Weighted cluster bounds for the Hubbard model on the dimerized zigzag ladder at n = 9/8

Spin-½ electrons move on an infinite one-dimensional lattice with sites A and B in each cell. Each cell's bonds, with the far end's cell offset in brackets, are of three types:
  α (strong): A–B, with t = 1
  β (weak): B–A(1), with t = 0.7
  γ (second neighbours): A–A(1), B–B(1), with t = 0.5
Each site has four bonds.

  H = −Σ_bonds t T_ij + Σ_sites U d_i,

with T_ij = Σ_σ (c†_iσ c_jσ + h.c.), n_i = n_i↑ + n_i↓ and d_i = n_i↑ n_i↓. Here U = 4. There are n = 9/8 electrons per site, or 9/4 per cell, and e is the ground-state energy per site. How well do clusters of 2 to 8 sites, and stars, bound e from below?

Bounds are rounded outwards (lower ones down, upper ones up), and levels are rounded down unless marked “about”. Unless stated otherwise, gaps and percentages come from the printed numbers.

Single bonds. Sharing each site's terms equally among its bonds writes H − μ Σ n_i, with μ = 4.5, as a sum of two-site operators h.
  α, 1 per cell: h = −T_12 + (d_1 + d_2) − 1.125(n_1 + n_2). With N = 0 to 4 electrons the lowest levels are 0, −2.125, −1.75 − 0.5√17 ≥ −3.8116, −3.375 and −2.5.
  β, 1 per cell: h = −0.7 T_12 + (d_1 + d_2) − 1.125(n_1 + n_2). The levels are 0, −1.825, −1.75 − 0.1√221 ≥ −3.2367, −3.075 and −2.5.
  γ, 2 per cell: h = −0.5 T_12 + (d_1 + d_2) − 1.125(n_1 + n_2). The levels are 0, −1.625, −1.75 − 0.5√5 ≥ −2.8681, −2.875 and −2.5.
A cell has ⟨Σ n_i⟩ = 2.25, so e ≥ [−3.8116 − 3.2367 + 2 × (−2.875) + 4.5 × 2.25]/2 ≥ −1.3367.

Stars. Give each site its own terms, with μ = 2.8, and half of each of its bonds. Its neighbours then enter through a single orbital 2, with hopping ½√(Σt²).
  Σt² = 1² + 0.7² + 2 × 0.5², so h = −√0.4975 T_12 + 4 d_1 − 2.8 n_1, with lowest levels 0, −1.4 − 0.05√983 ≥ −2.9677, −3.5804, −2.2 − 0.35√7 ≥ −3.1261 and −1.6 for N = 0 to 4.
So e ≥ [2 × (−3.5804) + 2.8 × 2.25]/2 = −0.4304.

Upper bounds come from trial states. Uncorrelated sites, filled at random so as to minimize just the on-site terms, have energy 0.5. A Hartree–Fock state in a quadrupled cell (local spins up to 0.41, a net spin of 0.07 per site, densities that differ by up to 0.32 on equivalent sites) gives e ≤ 0.0228. Matrix-product states of bond dimension 16, 40 and 100 give e ≤ −0.0785, −0.0814 and −0.0822. A gap is the distance from a lower bound to −0.0822, relative to the energy 0.5 + 0.0822 = 0.5822 gained over the uncorrelated sites.

Anderson's clusters. Averaging a ground state over the lattice's symmetries keeps its energy and gives equivalent terms equal means. All sites are equivalent. So if a cluster operator h has the same total coefficient, for each type of term, as one cell of H − μ Σ n_i, then 2e − 2.25μ = ⟨h⟩, which is at least the lowest level λ of h over all sectors of particle number and Sᶻ. Each bound has its own best μ, and a cluster's means refer to a mixture of the lowest states of h with the right density. The table gives the lower bound on e when each total is shared equally, and when the shares are optimized. Sites are named by position, so B1 is site B of cell 1.
row | sites | shape | bonds | largest sector | equal weights | optimized | gap | seconds
(a) | A0 B0 A1 | triangle | 1α 1β 1γ | 9 | −0.3449 | −0.3038 | 38% | <0.1
(b) | A0 B0 A1 B1 | two triangles | 2α 1β 2γ | 36 | −0.2187 | −0.1902 | 19% | <0.1
(c) | A0 B0 A1 B1 A2 | three triangles | 2α 2β 3γ | 100 | −0.2059 | −0.1609 | 14% | 0.2
(d) | A0 B0 A1 B1 A2 B2 | four triangles | 3α 2β 4γ | 400 | −0.1476 | −0.1238 | 7.1% | 0.3
(e) | A0 B0 A1 B1 A2 B2 A3 | five triangles | 3α 3β 5γ | 1225 | −0.1651 | −0.1097 | 4.7% | 2
(f) | A0 B0 A1 B1 A2 B2 A3 B3 | six triangles | 4α 3β 6γ | 4900 | −0.1307 | −0.1007 | 3.2% | 10
With equal weights (e) loses to some smaller cluster. Optimized, (d) with 6 sites beats every equal-weight row.

Number the sites as listed, from 1. Row (a) has bonds α 12, β 23, γ 13. Its optimized weights, at μ = 3.5, round to
  h = −T_12 − 0.7 T_23 − T_13 + 5.04 d_1 + 1.48 d_2 + 1.48 d_3 − 4.18 n_1 − 1.41 n_2 − 1.41 n_3.
With 0, 1, 2, … electrons the lowest levels are about 0.00, −4.90, −8.03, −8.482, −8.483, −7.71, −6.00. The proved minimum gives e ≥ [−8.4835 + 3.5 × 2.25]/2 ≥ −0.3043. A separate certificate, not shown, has less rounded coefficients, and its own minimum over all particle numbers gives −0.3038.

Row (b) has bonds α 12 34, β 23, γ 13 24. Its optimized weights, at μ = 3.02, round to
  h = −(T_12 + T_34)/2 − 0.7 T_23 − (T_13 + T_24)/2 + 3.21(d_1 + d_4)/2 + 4.79(d_2 + d_3)/2 − 2.35(n_1 + n_4)/2 − 3.69(n_2 + n_3)/2.
The levels are about 0.00, −3.07, −5.63, −6.66, −7.177, −7.174, −6.51, −5.33, −4.08. The proved minimum gives e ≥ [−7.1768 + 3.02 × 2.25]/2 = −0.1909. A separate certificate with less rounded coefficients gives −0.1902.

Row (c) has bonds α 12 34, β 23 45, γ 13 24 35. Its optimized weights, at μ = 3, round to
  h = −0.37 T_12 − 0.63 T_34 − 0.48 T_23 − 0.22 T_45 − 0.34 T_13 − 0.44 T_24 − 0.22 T_35 + 1.18 d_1 + 1.65 d_2 + 2.77 d_3 + 2.21 d_4 + 0.19 d_5 − 0.81 n_1 − 1.23 n_2 − 2.19 n_3 − 1.65 n_4 − 0.12 n_5.
The levels are about 0.00, −2.96, −5.32, −6.31, −7.00, −7.076, −7.073, −6.87, −6.23, −5.27, −4.00. The proved minimum gives e ≥ [−7.0763 + 3 × 2.25]/2 ≥ −0.1632. A separate certificate with less rounded coefficients gives −0.1609.

Row (d) has bonds α 12 34 56, β 23 45, γ 13 24 35 46. In its certificate, at μ = 3.19, h is the sum over rows of the coefficient times the average of the operators.
operators | equal share | mean at equal shares (uncertified) | optimized coefficient, rounded
T_ij on α bonds, total −1:
  T_12, T_56 | 2/3 | 1.12 | −0.42
  T_34 | 1/3 | 0.84 | −0.58
T_ij on γ bonds, total −1:
  T_13, T_46 | 1/2 | 0.23 | −0.42
  T_24, T_35 | 1/2 | 0.41 | −0.58
d_i, total 8:
  d_1, d_6 | 1/3 | 0.16 | 1.2
  d_2, d_5 | 1/3 | 0.18 | 1.9
  d_3, d_4 | 1/3 | 0.22 | 4.9
n_i, total −6.38:
  n_1, n_6 | 1/3 | 1.12 | −0.97
  n_2, n_5 | 1/3 | 1.09 | −1.5
  n_3, n_4 | 1/3 | 1.16 | −3.91
The terms that leave no choice add −0.7(T_23 + T_45)/2.
The levels are about 0.00, −2.77, −4.97, −5.85, −6.66, −7.07, −7.426, −7.425, −7.36, −6.99, −6.59, −5.88, −4.76. The proved minimum gives e ≥ [−7.4262 + 3.19 × 2.25]/2 ≥ −0.1244. A separate certificate with less rounded coefficients gives −0.1238. Equal weights let ⟨T_12⟩ exceed ⟨T_34⟩ by 0.28, and the optimum brings both to about 0.86.

Reweighting (d) gains 0.0238, or 36% of its gap at equal weights. By the unrounded bounds of separate runs, reweighting only T_ij gives 22% of that gain, only d_i gives 8% and only n_i gives 8%. Reweighting all but T_ij gives 30%, all but d_i gives 23% and all but n_i gives 32%.

The gap 0.0416 of (d) splits among the terms of H by the difference of their uncertified means:
term | coefficient per site | mean in the bound | in the best trial state | part of the gap
T_ij on α bonds | −0.5 | 0.8566 | 1.1151 | −0.129
T_ij on β bonds | −0.35 | 0.4376 | 0.3611 | 0.027
T_ij on γ bonds | −0.5 | 0.5306 | 0.2568 | 0.137
d_i | 4 | 0.1808 | 0.1825 | 0.007

Result: −0.1007 ≤ e ≤ −0.0822, a gap of 3.2%. The lower bound comes from row (f), by a separate certificate that is not shown. The best mean-field energy found, 0.0228, is too high by 0.1050 to 0.1235.